The equation of state of the ionic Hubbard model on the dimerized chain

Spin-½ electrons move on an infinite one-dimensional lattice with sites A and B in each cell. Each cell's bonds, with the far end's cell offset in brackets, are of two types:
  α (strong): A–B, with t = 1
  β (weak): B–A(1), with t = 0.7
Each site has two bonds.

  H = −Σ_bonds t T_ij + Σ_sites [U d_i + ε n_i],

with T_ij = Σ_σ (c†_iσ c_jσ + h.c.), n_i = n_i↑ + n_i↓ and d_i = n_i↑ n_i↓. Here U = 8; ε = −3 on A; ε = 3 on B. Let e(n) be the ground-state energy per site at n electrons per site. What do bounds on it prove about the chemical potential, the charge gap at n = 1/2 and phase separation?

Bounds are rounded outwards (lower ones down, upper ones up), and the lines' intercepts down. Percentages come from the printed numbers.

Lower bounds come from Anderson's argument. In a symmetry-averaged state equivalent terms have equal means, so one cell of H − μ Σ n_i has the same mean as any cluster operator h with the same total coefficient for each type of term. That mean is at least the lowest level of h over all particle numbers. The coefficients are optimized on the sites A0 B0 A1 B1, and then on A0 B0 A1 B1 A2 B2 A3, there with T_ij and S_i·S_j allowed on further pairs (S_i the spin at i), in 3 s a point. Sites are named by position, so B1 is site B of cell 1. Upper bounds are from matrix-product states of bond dimension up to 56. The gap between the two is given relative to the energy that the upper bound gains over uncorrelated sites, filled at random so as to minimize just the on-site terms.

At n = 1/2, with sites numbered from 1 as listed, the coefficients on four sites, at μ = −1.44, round to
  h = −0.67 T_12 − 0.33 T_34 − 0.7 T_23 + 1.03 d_1 + 6.97 d_3 + 6.85 d_2 + 1.15 d_4 + 0.05 n_1 − 1.61 n_3 + 4.21 n_2 + 0.23 n_4.
With 0, 1, 2, … electrons the lowest levels are about 0.00, −1.75, −1.816, −1.63, −0.71, 0.75, 4.61, 10.57, 21.76. The proved minimum gives e ≥ [−1.8156 − 1.44]/2 = −1.6278.

The table's other lower bounds, including all those on 7 sites, come from separate certificates that are not shown. Unless stated otherwise, what follows uses the better lower bound in each row. Each certificate holds at every density, as a line of slope μ below e(n).
n | lower bound, 4 sites | lower bound, 7 sites | upper bound | uncorrelated sites | gap | the better bound's line
1/4 | −0.8621 | −0.8480 | −0.8439 | −0.7500 | 4.4% | −0.0243 − 3.295n
1/2 | −1.6278 | −1.6217 | −1.6212 | −1.5000 | 0.41% | −1.1412 − 0.961n
3/4 | −1.2062 | −1.1653 | −1.1516 | −0.7500 | 3.4% | −2.8116 + 2.195n
1 | −0.5211 | −0.4759 | −0.4728 | 0 | 0.66% | −4.6179 + 4.142n
5/4 | 0.7938 | 0.8342 | 0.8484 | 1.2500 | 3.5% | −6.4671 + 5.841n
3/2 | 2.3722 | 2.3782 | 2.3788 | 2.5000 | 0.50% | −10.8608 + 8.826n
7/4 | 5.1379 | 5.1518 | 5.1561 | 5.2500 | 4.6% | −14.555 + 11.261n
Exactly, e(0) = 0 and e(2) = 8.

Since e is convex, its slopes on either side of n lie between those of any chords to a lower and a higher density. The best chords give:
  n = 1/4: μ ≥ (−0.8480 − 0)/0.25 ≥ −3.40 and μ ≤ (−1.6212 + 0.8480)/0.25 ≤ −3.09
  n = 1/2: μ ≥ (−1.6217 + 0.8439)/0.25 ≥ −3.12 and μ ≤ (−1.1516 + 1.6217)/0.25 ≤ 1.89
  n = 3/4: μ ≥ (−1.1653 + 1.6212)/0.25 ≥ 1.82 and μ ≤ (−0.4728 + 1.1653)/0.25 ≤ 2.77
  n = 1: μ ≥ (−0.4759 + 1.1516)/0.25 ≥ 2.70 and μ ≤ (0.8484 + 0.4759)/0.25 ≤ 5.30
  n = 5/4: μ ≥ (0.8342 + 0.4728)/0.25 ≥ 5.22 and μ ≤ (2.3788 − 0.8342)/0.25 ≤ 6.18
  n = 3/2: μ ≥ (2.3782 − 0.8484)/0.25 ≥ 6.11 and μ ≤ (5.1561 − 2.3782)/0.25 ≤ 11.12
  n = 7/4: μ ≥ (5.1518 − 2.3788)/0.25 ≥ 11.09 and μ ≤ (8 − 5.1518)/0.25 ≤ 11.40
The charge gap at n = 1/2, the jump of the slope, is at most 1.89 + 3.12 = 5.01. Chords cannot show that it is positive.

If two densities coexist, e is linear between them. That rules out these pairs, and any that enclose them:
  0 and 1/2: mixed with weights 1/2 and 1/2, they have energy at least −0.8109, but e(1/4) ≤ −0.8439;
  1/4 and 3/4: mixed with weights 1/2 and 1/2, they have energy at least −1.0067, but e(1/2) ≤ −1.6212;
  1/2 and 1: mixed with weights 1/2 and 1/2, they have energy at least −1.0488, but e(3/4) ≤ −1.1516;
  3/4 and 5/4: mixed with weights 1/2 and 1/2, they have energy at least −0.1656, but e(1) ≤ −0.4728;
  1 and 3/2: mixed with weights 1/2 and 1/2, they have energy at least 0.9511, but e(5/4) ≤ 0.8484;
  5/4 and 7/4: mixed with weights 1/2 and 1/2, they have energy at least 2.9930, but e(3/2) ≤ 2.3788;
  3/2 and 2: mixed with weights 1/2 and 1/2, they have energy at least 5.1891, but e(7/4) ≤ 5.1561.

At a given μ the density minimizes e − μn. A line a + sn and a trial value Φ of e − μn then require a + (s − μ)n ≤ Φ.
  At μ = −0.5 the state with n = 1/2 reaches −1.3712, so n ≥ (−1.3712 + 1.1412)/(−0.961 + 0.5) ≥ 0.49 and n ≤ (−1.3712 + 2.8116)/(2.195 + 0.5) ≤ 0.54.
  At μ = 2.5 the state with n = 3/4 reaches −3.0266, so n ≥ (−3.0266 + 2.8116)/(2.195 − 2.5) ≥ 0.70 and n ≤ (−3.0266 + 4.6179)/(4.142 − 2.5) ≤ 0.97.
  At μ = 5.5 the state with n = 5/4 reaches −6.0266, so n ≥ (−6.0266 + 4.6179)/(4.142 − 5.5) ≥ 1.03 and n ≤ (−6.0266 + 6.4671)/(5.841 − 5.5) ≤ 1.30.
  At μ = 8.5 the state with n = 3/2 reaches −10.3712, so n ≥ (−10.3712 + 6.4671)/(5.841 − 8.5) ≥ 1.46 and n ≤ (−10.3712 + 10.8608)/(8.826 − 8.5) ≤ 1.51.